Zero-range trimers of one atom each of ⁴⁰K, ²³Na and ⁷Li

One atom each of ⁴⁰K, ²³Na and ⁷Li are at rest in the continuum, with orbital angular momentum L = 0. Units are such that ħ²/2m = 7/40, 7/23 and 1. The ⁴⁰K–²³Na, ⁴⁰K–⁷Li and ²³Na–⁷Li pairs have zero-range s-wave forces, which act only while the third particle's wave number q is below Λ = 1. The scattering length is a₁ = −30, −100, −3000, ∞, 5000, 100 or 20 for the first, with a₂ = ∞ and a₃ = −10. Enclose the trimers' energies E = −B.

Bounds and ranges are rounded outwards (lower ends down, upper ends up), with λ and each entry of Schur's maximum rounded up. Percentage excesses come from the printed bounds.

Counting levels. Below the dimer threshold, the number of levels under −B equals the number of eigenvalues above 1 of the Skorniakov–Ter-Martirosian kernel K(q, q′) on 0 < q < Λ (Birman–Schwinger). With k = ħ²/2m, a pair ij and its spectator l have kinetic energy κp² + νq², where κ = kᵢ + kⱼ and ν = kₗ + kᵢkⱼ/κ, and d(q) is the pair's inverse scattering amplitude. Passing a particle k from a pair κ to a pair κ′ contributes w/(π sin φ) times the Legendre function Q₀(z) = artanh(1/z), where sin φ = k/√(κκ′) and w counts the exchanges:
⁴⁰K–²³Na has κ ≈ 0.4793 and ν = 10/9, so d₁(q) = √(2.318q² + 2.086B) − 1/a₁;
⁴⁰K–⁷Li has κ = 47/40 and ν ≈ 0.4533, so d₂(q) = √(0.3858q² + (40/47)B) − 1/a₂;
²³Na–⁷Li has κ = 30/23 and ν = 49/120, so d₃(q) = √(0.3131q² + (23/30)B) − 1/a₃;
w = 1 and sin φ ≈ 0.2332 give K₁₂ ≈ 1.365 Q₀[((47/40)q² + 0.4793q′² + B)/((7/20)qq′)]/√(d₁(q) d₂(q′));
w = 1 and sin φ ≈ 0.3849 give K₁₃ ≈ 0.8270 Q₀[((30/23)q² + 0.4793q′² + B)/((14/23)qq′)]/√(d₁(q) d₃(q′));
w = 1 and sin φ ≈ 0.8078 give K₂₃ ≈ 0.3941 Q₀[((30/23)q² + (47/40)q′² + B)/(2qq′)]/√(d₂(q) d₃(q′)).
K is symmetric, and its other blocks vanish. These decimals are rounded, and everything is calculated from the unrounded κ, ν and sin φ.

Scale invariance. At B = 1/a = 0 and without the cut-off, each block multiplies q^(is − 1/2) by 2w sinh(φs)/[s sin 2φ cosh(πs/2)], with q measured in units of √κ. At s = 0 these form the matrix [0, 1.0379, 1.1122; 1.0379, 0, 1.9748; 1.1122, 1.9748, 0], whose top eigenvalue is at most λ = 2.801. It falls to 1 at s₀ ∈ [1.15632, 1.15633], so when every a is infinite there is an Efimov tower, with energy ratios tending to exp(2π/s₀) ≈ 229.0. Since Q₀ is positive and falls as B grows, Schur's test rules out levels below −B if d(q) ≥ λq√(ν/κ) for all q < Λ. Take a₁ = −30. The worst q is Λ, so B ≤ max of κ(λΛ√(ν/κ) + 1/a)² − νΛ², that is of 7.48, 3.11 and 2.40.

Sharper tests. A trace of K² or K⁴ below 1 also excludes levels. For two-sided bounds, K is interpolated at n Gauss points on each of about 7 panels (more at shallower depths). Analyticity bounds the error in the Hilbert–Schmidt norm by a δ ∝ 3⁻ⁿ, and no eigenvalue moves by more. For the lowest level:
test | B ≥ | B ≤ | its excess over the best lower bound | time
Schur's test | – | 7.48 | 27119% | <0.01 s
tr K² < 1 | – | 0.0689 | 151% | 0.2 s
tr K⁴ < 1 | – | 0.0353 | 28% | 0.2 s
n = 7, δ ≈ 0.11 | 0.012 | 0.052 | 89% | 0.2 s
n = 10, δ ≈ 0.0041 | 0.0267 | 0.0282 | 2.6% | 0.3 s
n = 14, δ ≈ 5.1×10⁻⁵ | 0.027472 | 0.027490 | 0.032% | 0.4 s
n = 19, δ ≈ 2.1×10⁻⁷ | 0.02748122 | 0.02748137 | 0.00055% | 0.5 s
At that level K's largest eigenvalues in size are about 1.000, −0.700, −0.302, 0.208 and −0.161; all but the 1 are slack in the traces. The leading eigenvector is 23% ⁴⁰K–²³Na, 39% ⁴⁰K–⁷Li and 38% ²³Na–⁷Li. As the depth below threshold shrinks, the three highest eigenvalues rise (uncertified; the trace runs over all, unrounded):
depth | first | second | third | tr K²
3 | 0.0508 | 0.00040 | 6.5×10⁻⁶ | 0.004110
0.3 | 0.4028 | 0.0294 | 0.00333 | 0.2590
0.03 | 0.9811 | 0.1991 | 0.0473 | 1.592
0.003 | 1.344 | 0.4427 | 0.1504 | 3.211
0.0003 | 1.489 | 0.6231 | 0.2637 | 4.262
3×10⁻⁶ | 1.537 | 0.7402 | 0.3867 | 4.985
3×10⁻⁸ | 1.539 | 0.7481 | 0.4048 | 5.090

The spectrum, with n = 19 (14 for the last column) and up to five levels. Depths are measured from the threshold.
a₁ | threshold B | depths of the levels | any other is shallower than
−30 | 0 | [0.02748, 0.02749] | 1×10⁻⁹
−100 | 0 | [0.02872, 0.02873] | 1×10⁻⁹
−3000 | 0 | [0.02926, 0.02927] | 1×10⁻⁹
∞ | 0 | [0.02928, 0.02929]; [1.653×10⁻⁹, 1.655×10⁻⁹] | 1×10⁻⁹
5000 | 1.917×10⁻⁸ | [0.02929, 0.02930]; [2.073×10⁻⁸, 2.074×10⁻⁸] | 1×10⁻⁹
100 | 4.793×10⁻⁵ | [0.02981, 0.02982] | 5×10⁻⁹
20 | 0.001198 | [0.03117, 0.03118] | 1×10⁻⁷